Temple and Lehmann bounds for a harmonic trap with a Gaussian dimple in the p wave

In the continuum in three dimensions, H = −½∇² + V(r) (ħ = 1, unit mass), with V(r) = r²/2 − 5e^(−8r²). Bound the lowest level E with ℓ = 1, using N-term polynomials in r times r² e^(−1.75r) or in r² times r² e^(−0.5r²) as reduced radial functions. Errors are relative to the kinetic energy.

Bounds are rounded outwards (lower ones down, upper ones up), and Temple's parameter ρ is rounded down. Errors and the gap come from the printed numbers.

Temple's bound, E ≥ ⟨H⟩ − σ²/(ρ − ⟨H⟩) with σ² = ⟨H²⟩ − ⟨H⟩², follows from (H − E)(H − ρ) ≥ 0. It needs a ρ above ⟨H⟩ and no higher than the rest of this sector's spectrum. Interval arithmetic shows V + 1/r² ≥ 1706.5614 + 0.00021948105/sinh²(0.017r) − 1706.477374 sech²(0.017r). That Pöschl–Teller potential, a constant plus ½[α²s(s − 1)/sinh²(αr) − α²b(b + 1) sech²(αr)] with α = 0.017, s = 1.83 and b = 3436, adds ½[−α²(b − s − 2n)²] to that constant for n nodes. It therefore has its second level at 1706.5614 + ½[−(0.017·3432.17)²] ≈ 4.382, so take ρ = 4.38. For reference, node counting gives 2.477217 < E < 2.477218, with a kinetic energy near 1.28. The tables give the N-term Ritz upper bound, that state's variance and Temple bound, and Lehmann's lower bound. Brackets give errors from the middle of the node count's interval.

For u = r² e^(−1.75r), Hu/u = 3.5/r − 1.53125 + 0.5r² − 5e^(−8r²). ⟨1/r⟩ = 7/8 = 0.875, ⟨r²⟩ = 120/49 ≈ 2.44898 and ⟨e^(−8r²)⟩ ≈ 0.0147783, so ⟨H⟩ ≈ 2.68185. The square is 12.25/r² − 10.71875/r + 2.3447265625 + 3.5r − 1.53125r² + 0.25r⁴ − 35e^(−8r²)/r + 15.3125e^(−8r²) − 5r²e^(−8r²) + 25e^(−16r²), so ⟨H²⟩ ≈ 12.5052 − 9.3789 + 2.3447 + 5.0000 − 3.7500 + 2.7988 − 1.3612 + 0.2263 − 0.0160 + 0.1038 ≈ 8.4727 and σ² ≈ 1.2804. Temple subtracts 1.2804/1.6982 ≈ 0.7540.
With u normalized and ru added, the matrices of 1, H and H² are S ≈ [[1, 1.42857], [1.42857, 2.44898]], H ≈ [[2.68185, 3.72903], [3.72903, 7.33168]] and G ≈ [[8.4727, 10.413], [10.413, 26.4168]]. From the unrounded entries, Ritz's equation is λ² − 7.95049λ + 14.1041 ≈ 0. Lehmann's bound, the best Temple bound in the span, is the root below ρ of det(G − ρH − λ(H − ρS)), here λ² − 14.6028λ + 26.1832 ≈ 0.
N | Ritz | its σ² | its Temple bound | Lehmann
1 | 2.682 (16%) | 1.28 | 1.92 (44%) | 1.92 (44%)
2 | 2.68 (16%) | 1.11 | 2.02 (36%) | 2.09 (30%)
3 | 2.512 (2.7%) | 0.287 | 2.35 (9.9%) | 2.409 (5.3%)
4 | 2.498 (1.6%) | 0.300 | 2.33 (12%) | 2.420 (4.5%)
6 | 2.4797 (0.19%) | 0.0505 | 2.453 (1.9%) | 2.465 (0.95%)
8 | 2.4783 (0.085%) | 0.0385 | 2.458 (1.5%) | 2.4706 (0.52%)
At N = 8 (1.6 s), the Ritz state's innermost 1% of probability carries 65% of σ², and its outermost 1% carries 25%.

For u = r² e^(−0.5r²), Hu/u = 2.5 − 5e^(−8r²). ⟨e^(−8r²)⟩ = 1/243 ≈ 0.00411523, so ⟨H⟩ ≈ 2.479424. The square is 6.25 − 25e^(−8r²) + 25e^(−16r²), so ⟨H²⟩ ≈ 6.25000 − 0.10288 + 0.02098 ≈ 6.16810 and σ² ≈ 0.02056. Temple subtracts 0.02056/1.901 ≈ 0.01082.
Adding r²u gives S ≈ [[1, 2.5], [2.5, 8.75]], H ≈ [[2.47942, 6.24428], [6.24428, 26.8728]] and G ≈ [[6.1681, 15.691], [15.691, 89.7253]]. From the unrounded entries, Ritz's equation is λ² − 6.938526λ + 11.05517 ≈ 0. Lehmann's is λ² − 7.470435λ + 12.35232 ≈ 0.
N | Ritz | its σ² | its Temple bound | Lehmann
1 | 2.4795 (0.18%) | 0.0206 | 2.4686 (0.67%) | 2.4686 (0.67%)
2 | 2.47901 (0.14%) | 0.0206 | 2.4681 (0.71%) | 2.4704 (0.53%)
3 | 2.4787 (0.12%) | 0.0200 | 2.4681 (0.71%) | 2.4705 (0.52%)
4 | 2.4785 (0.10%) | 0.0191 | 2.4684 (0.69%) | 2.4706 (0.52%)
6 | 2.47808 (0.067%) | 0.01652 | 2.4693 (0.62%) | 2.4711 (0.48%)
8 | 2.47781 (0.046%) | 0.0136 | 2.4706 (0.52%) | 2.4719 (0.42%)
At N = 8 (70 ms), the Ritz state's innermost 1% of probability carries 72% of σ², and its outermost 1% carries 4%. The node count's ρ = 4.45 would take Lehmann's bound to 2.4759 (0.10%).

With ρ = 4.38, the tables give at best 2.4719 ≤ E ≤ 2.47781, a gap of 0.46%.